Glauber dynamics of the three-state Potts model on the rectangular lattice

Every site of the rectangular lattice (each site has 2 horizontal bonds and 2 vertical bonds) has a colour a, b or c. A configuration's weight has a factor 2 per horizontal bond with equal colours and 2/3 per vertical bond with equal colours. At rate 1 each site is redrawn given the rest. Bound the generator's least nonzero decay rate Δ, for all large periodic systems whose sides are multiples of 6 cells.

All bounds and ranges are rounded outwards (lower limits down, upper ones up). The percentage width comes from the printed bounds.

Dobrushin's bound. A one-site difference between two coupled copies heals at rate 1. It spreads to a neighbour no faster than its influence, the total variation by which it changes that neighbour's law. So Δ ≥ 1 − Σ influence. Throughout, outside neighbours are treated as independent, even if shared or adjacent, which only adds cases. A site's law, as one neighbour (the partner) changes, with one row for each value of its odds, up to symmetry:
other neighbours | odds a:b:c without the partner | odds if the partner is a, b, c | influence
horizontal bond:
horizontal a, vertical bc | 3:1:1 | 6:1:1, 3:2:1, 3:1:2 | 1/4
horizontal a, vertical bb | 18:4:9 | 36:4:9, 18:8:9, 9:2:9 | 279/980
horizontal a, vertical ab | 4:2:3 | 8:2:3, 4:4:3, 2:1:3 | 11/39
horizontal a, vertical aa | 8:9:9 | 16:9:9, 8:18:9, 8:9:18 | 9/35
vertical bond:
horizontal ab, vertical c | 3:3:1 | 2:3:1, 3:2:1, 9:9:2 | 1/6
horizontal ab, vertical a | 4:6:3 | 8:18:9, 4:4:3, 2:3:1 | 58/385
horizontal aa, vertical b | 12:2:3 | 8:2:3, 36:4:9, 6:1:1 | 7/52
horizontal aa, vertical a | 8:3:3 | 16:9:9, 8:2:3, 8:3:2 | 32/221
Here 1 − (2·279/980 + 2·1/6) gives Δ ≥ 0.0972.

Pairs. Minus the generator is a sum H of projectors hₓ = 1 − (conditional average over site x), which commute unless adjacent, so H² ≥ H + Σ{h,h′} over bonds. Also {h,h′} ≥ −c(h + h′), with c the two sites' maximal correlation given the rest. The largest distinct values:
bond | their odds without each other | joint weights | c²
horizontal | 4:2:3, 4:2:3 | [[16,4,6], [4,4,3], [6,3,9]] | 0.07685
horizontal | 4:2:3, 18:4:9 | [[72,8,18], [18,8,9], [27,6,27]] | 0.07667
horizontal | 4:2:3, 3:2:4 | [[24,8,16], [6,8,8], [9,6,24]] | 0.07584
horizontal | 18:4:9, 18:4:9 | [[324,36,81], [36,16,18], [81,18,81]] | 0.07658
vertical | 8:3:3, 3:3:1 | [[16,24,8], [9,6,3], [9,9,2]] | 0.0219
vertical | 4:6:3, 4:6:3 | [[16,36,18], [36,36,27], [18,27,9]] | 0.0215
vertical | 4:6:3, 3:3:1 | [[8,12,4], [18,12,6], [9,9,2]] | 0.0239
vertical | 3:3:1, 3:3:1 | [[18,27,9], [27,18,9], [9,9,2]] | 1/36
So c ≤ 0.2773 on horizontal bonds and 1/6 on vertical bonds. Then 1 − (2·0.2773 + 2·1/6) gives Δ ≥ 0.112.

Clusters. A semidefinite program shares the products in H² among the connected sets of k sites, so that each set's Σb{h,h′} + Σah is ≥ 0 for every boundary. Then Δ ≥ 1 − Σa, summed over the sets that contain a site.
k | shapes | boundary cases | Δ ≥ (each a constant) | Δ ≥ (each a depends on the neighbours) | unknowns in the latter | seconds
2 | 2 | 342 | 0.112 | 0.200 | 108 | 0.4

Upper bound. Δ ≤ ⟨H²⟩/⟨H⟩ for any test function. Take Σεₓuₓ, with u = 1, 0, 0 on a, b, c and ε changing sign across vertical bonds only. With dₓ = hₓuₓ, the ratio is 1 + 2Σ_bonds Re(ε*ε′)⟨dd′⟩/Σ_sites |ε|²⟨d²⟩. Each average lies between its extremes over all boundary conditions of a surrounding patch:
patch | ⟨d²⟩ | ⟨dd′⟩ horizontal | ⟨dd′⟩ vertical | Δ ≤
8 sites (0.06 s) | 0.148 to 0.213 | −0.0529 to −0.028 | 0.0133 to 0.0256 | 0.613
10 sites (0.1 s) | 0.159 to 0.21 | −0.0519 to −0.0314 | 0.0145 to 0.0251 | 0.563
12 sites (0.8 s) | 0.162 to 0.207 | −0.051 to −0.035 | 0.0158 to 0.0247 | 0.510
Per cell, the last is 1 + (−2·0.035 − 2·0.0158)/(0.207). So 0.200 ≤ Δ ≤ 0.510, a width of 61% of the upper bound.